Hydrogen in a hard sphere with an electric field

In atomic units and without spin, H = ½p² − 1/r + 10z in the continuum ball r < 1, with ψ = 0 at its wall. Enclose E, the lowest level with L_z = 0. Levels are counted within that sector.

Bounds are rounded outwards (lower ones and floors down, upper ones up). Gaps come from the printed numbers.

Split off U = 10z, which is at least −10 in the ball. The rest separates, and local energies bound its first levels:
level | orbital | at least | with U = −10
1 | 1s | 2.37 | −7.63
2 | 2p | 8.22 | −1.78
3 | 3d | 14.96 | 4.96
4 | 2s | 16.57 | 6.57
5 | 4f | 22.89 | 12.89

Try f = (1 − r)Y(0, 0), where Y(ℓ, m) are normalized spherical harmonics with Condon–Shortley signs.
  zY(0, 0) = r[(√3/3)Y(1, 0)], and ⟨r⟩ = 1/2.
With ⟨½p²⟩ = 5 and ⟨1/r⟩ = 5/2, E ≤ 5 − 2.5 ≤ 2.50, and the variance is 13.27. Temple's bound E ≥ ⟨H⟩ − variance/(ρ − ⟨H⟩) needs a floor ρ under level 2 but above ⟨H⟩, and −1.78 is too low.

To raise it, replace U by sU − 10(1 − s), so that every level rises with s. A floor ρ for one level then stays valid at larger s. There, each negative root of (H − ρ)v = μ(H − ρ)²v in a basis gives a floor ρ + 1/μ for one of the levels below (Lehmann). With 105 polynomials, and each s chosen beforehand from their Ritz values:
s | floor used | new floors, from level 1 | seconds, given the matrices
0.6 | 12.89 for level 5 | −2.14, 4.06, 10.90, 12.50 | 0.005
0.7 | 12.50 for level 4 | −1.31, 5.00, 11.87 | 0.005
1 | 11.87 for level 3 | 1.01, 7.77 | 0.005
With ρ = 7.77 as the floor for level 2, the single function f gives about 2.500 − 13.27/5.27, so E ≥ −0.1. Three orthogonal functions, each normalized, do better:
function | row of H | row of H² | coefficient
(1 − r)Y(0, 0) | 2.500, 3.086, 0 | 19.524, 37.804, 16.136 | 15
r(1 − r)Y(1, 0) | 3.086, 8.750, 3.292 | 37.804, 133.500, 242.061 | −6
r(1 − r)(r − 5/8)Y(1, 0) | 0, 3.292, 30.450 | 16.136, 242.061, 1488.027 | 1
That mixture has ⟨H⟩ ≈ 312.966/262 ≈ 1.195, ⟨H²⟩ ≈ 1461.555/262 ≈ 5.578 and variance 4.15, so 0.56 ≤ E ≤ 1.20.

Lehmann's lower bound is Temple's for the best mixture. Here it and Ritz's upper bound use polynomials in r, x, y and z that vanish at the wall, and Δ ≈ 6.76 is the distance to level 2.
degree | functions | Lehmann from 7.77 | Ritz | gap/Δ | seconds, given the matrices
1 | 1 | −0.1 | 2.6 | 0.40 | 0.004
2 | 3 | 0.81 | 1.23 | 0.062 | 0.003
3 | 6 | 1.000 | 1.048 | 0.0071 | 0.003
4 | 10 | 1.0177 | 1.0207 | 4.4e-4 | 0.004
5 | 15 | 1.01895 | 1.01933 | 5.6e-5 | 0.004
7 | 28 | 1.0192507 | 1.0192529 | 3.3e-7 | 0.004
The first floor, −1.78, is below E itself.

The best function has ⟨z⟩ ≈ −0.256 (f has 0), and its largest weights are 0.8135 on Y(0, 0), 0.1764 on Y(1, 0), 0.0098 on Y(2, 0), 2.4e-4 on Y(3, 0) and 3.2e-6 on Y(4, 0) (uncertified).

Scaling the applied field:
factor | steps in s | level 2's floor before | after | lower | upper
0.1 | 1 | 7.22 | 8.21 | 2.3596 | 2.3597
0.3 | 1 | 5.22 | 8.18 | 2.2452 | 2.2453
0.7 | 1 | 1.22 | 7.67 | 1.6904 | 1.6905
1 | 3 | −1.78 | 7.77 | 1.0192 | 1.0193
1.3 | 3 | −4.78 | 7.46 | 0.1638 | 0.1639